When does a star of 3 + 10 + 3 relativistic bosons with masses 1, 4 and 6 collapse?

In the 3D continuum, H = Σ √(pᵢ² + mᵢ²) − GΣ mᵢmⱼ/rᵢⱼ, with ħ = c = 1. The bosons are 3 of mass 1 (A), 10 of mass 4 (B) and 3 of mass 6 (C). Bound G*, the coupling beyond which H has no lower bound.

Final and intermediate bounds are rounded outwards (lower ones down, upper ones up), with each t rounded up. Gaps come from the printed bounds.

1. Sharing out the pairs. By Kato's inequality, √(p² + m²) ≥ |p| ≥ 2/(πr) about any point. Split each pair's attraction between its two ends, and call a particle's total its load. Then H ≥ 0 if G times every load is at most 2/π. In units of G, the strengths total 3 for AA, 720 for BB, 108 for CC, 120 for AB, 54 for AC and 720 for BC.
Split evenly, each A carries (3 + 0.5·120 + 0.5·54)/3 = 30, B carries (720 + 0.5·120 + 0.5·720)/10 = 114 and C carries (108 + 0.5·54 + 0.5·720)/3 = 165. So G* ≥ 2/(π·165) ≥ 0.003858.
If A takes all of AB, A takes all of AC and B takes 0.65 of BC, each A carries (3 + 120 + 54)/3 = 59, B carries (720 + 0.65·720)/10 = 118.8 and C carries (108 + 0.35·720)/3 = 120. So G* ≥ 2/(π·120) ≥ 0.005305.

2. A collapsing state. √(p² + m²) ≤ |p| + m, and e^(−ar) has ⟨|p|⟩ = 8a/(3π). Clouds from e^(−ar) and e^(−br) have ⟨1/r₁₂⟩ = ab(a² + 3ab + b²)/(a + b)³, which is 5a/8 at a = b. Put A in a state so wide that only its rest mass counts, B in e^(−3λr) and C in e^(−4λr). The kinetic energy is at most the rest mass plus 336λ/(3π). The attraction is Gλ times 720·5·3/8 + 108·5·4/8 + 720·3·4·(3² + 3·3·4 + 4²)/7³ ≥ 3156.5. If that wins, ⟨H⟩ → −∞ as λ grows, so G* ≤ 336/(3π·3156.5) ≤ 0.011295.

Result: 0.005305 ≤ G* ≤ 0.011295. Relative to the upper bound, 0.011295, the gaps are 65.8% (even split) and 53.0% (tuned split).

Below collapse, use √(p² + m²) ≥ t|p| + m√(1 − t²) with t ≥ πG·load/2, so that t|p| cancels each load. From above, ⟨√(p² + m²)⟩ ≤ √(⟨p²⟩ + m²). At G = 0.003, t = 0.279, 0.560, 0.566 puts the lowest energy above 3·√(1 − 0.279²) + 40·√(1 − 0.560²) + 18·√(1 − 0.566²) ≥ 50.85. Step 2's state at λ = 0.32 puts it below 3 + 10·√(0.96² + 4²) + 3·√(1.28² + 6²) − 0.003·0.32·3156.5 ≤ 59.52, against the rest mass 61.

Second case. The bosons are 3 of mass 2 (A), 10 of mass 3 (B) and 3 of mass 6 (C).

1. Sharing out the pairs. In units of G, the strengths total 12 for AA, 405 for BB, 108 for CC, 180 for AB, 108 for AC and 540 for BC.
Split evenly, each A carries (12 + 0.5·180 + 0.5·108)/3 = 52, B carries (405 + 0.5·180 + 0.5·540)/10 = 76.5 and C carries (108 + 0.5·108 + 0.5·540)/3 = 144. So G* ≥ 2/(π·144) ≥ 0.00442.
If A takes 0.74 of AB, A takes all of AC and B takes 0.73 of BC, each A carries (12 + 0.74·180 + 108)/3 = 84.4, B carries (405 + 0.26·180 + 0.73·540)/10 = 84.6 and C carries (108 + 0.27·540)/3 = 84.6. So G* ≥ 2/(π·84.6) ≥ 0.00752.

2. A collapsing state. Put A in e^(−2λr), B in e^(−3λr) and C in e^(−5λr). The kinetic energy is at most the rest mass plus 408λ/(3π). The attraction is Gλ times 12·5·2/8 + 405·5·3/8 + 108·5·5/8 + 180·2·3·(2² + 3·2·3 + 3²)/5³ + 108·2·5·(2² + 3·2·5 + 5²)/7³ + 540·3·5·(3² + 3·3·5 + 5²)/8³ ≥ 2815.2. If that wins, ⟨H⟩ → −∞ as λ grows, so G* ≤ 408/(3π·2815.2) ≤ 0.01538.

Result: 0.00752 ≤ G* ≤ 0.01538. Relative to the upper bound, 0.01538, the gaps are 71.3% (even split) and 51.1% (tuned split).

At G = 0.005, t = 0.663, 0.665, 0.665 puts the lowest energy above 6·√(1 − 0.663²) + 30·√(1 − 0.665²) + 18·√(1 − 0.665²) ≥ 40.34. Step 2's state at λ = 0.3 puts it below 3·√(0.6² + 2²) + 10·√(0.9² + 3²) + 3·√(1.5² + 6²) − 0.005·0.3·2815.2 ≤ 51.92, against the rest mass 54.

Third case. The bosons are 3 of mass 3 (A), 10 of mass 4 (B) and 3 of mass 10 (C).

1. Sharing out the pairs. In units of G, the strengths total 27 for AA, 720 for BB, 300 for CC, 360 for AB, 270 for AC and 1200 for BC.
Split evenly, each A carries (27 + 0.5·360 + 0.5·270)/3 = 114, B carries (720 + 0.5·360 + 0.5·1200)/10 = 150 and C carries (300 + 0.5·270 + 0.5·1200)/3 = 345. So G* ≥ 2/(π·345) ≥ 0.001845.
If A takes 0.67 of AB, A takes all of AC and B takes 0.8 of BC, each A carries (27 + 0.67·360 + 270)/3 = 179.4, B carries (720 + 0.33·360 + 0.8·1200)/10 ≤ 179.9 and C carries (300 + 0.2·1200)/3 = 180. So G* ≥ 2/(π·180) ≥ 0.003536.

2. A collapsing state. Put A in e^(−3λr), B in e^(−4λr) and C in e^(−7λr). The kinetic energy is at most the rest mass plus 560λ/(3π). The attraction is Gλ times 27·5·3/8 + 720·5·4/8 + 300·5·7/8 + 360·3·4·(3² + 3·3·4 + 4²)/7³ + 270·3·7·(3² + 3·3·7 + 7²)/10³ + 1200·4·7·(4² + 3·4·7 + 7²)/11³ ≥ 8378.8. If that wins, ⟨H⟩ → −∞ as λ grows, so G* ≤ 560/(3π·8378.8) ≤ 0.007092.

Result: 0.003536 ≤ G* ≤ 0.007092. Relative to the upper bound, 0.007092, the gaps are 74.0% (even split) and 50.1% (tuned split).

At G = 0.002, t = 0.564, 0.566, 0.566 puts the lowest energy above 9·√(1 − 0.564²) + 40·√(1 − 0.566²) + 30·√(1 − 0.566²) ≥ 65.14. Step 2's state at λ = 0.27 puts it below 3·√(0.81² + 3²) + 10·√(1.08² + 4²) + 3·√(1.89² + 10²) − 0.002·0.27·8378.8 ≤ 76.77, against the rest mass 79.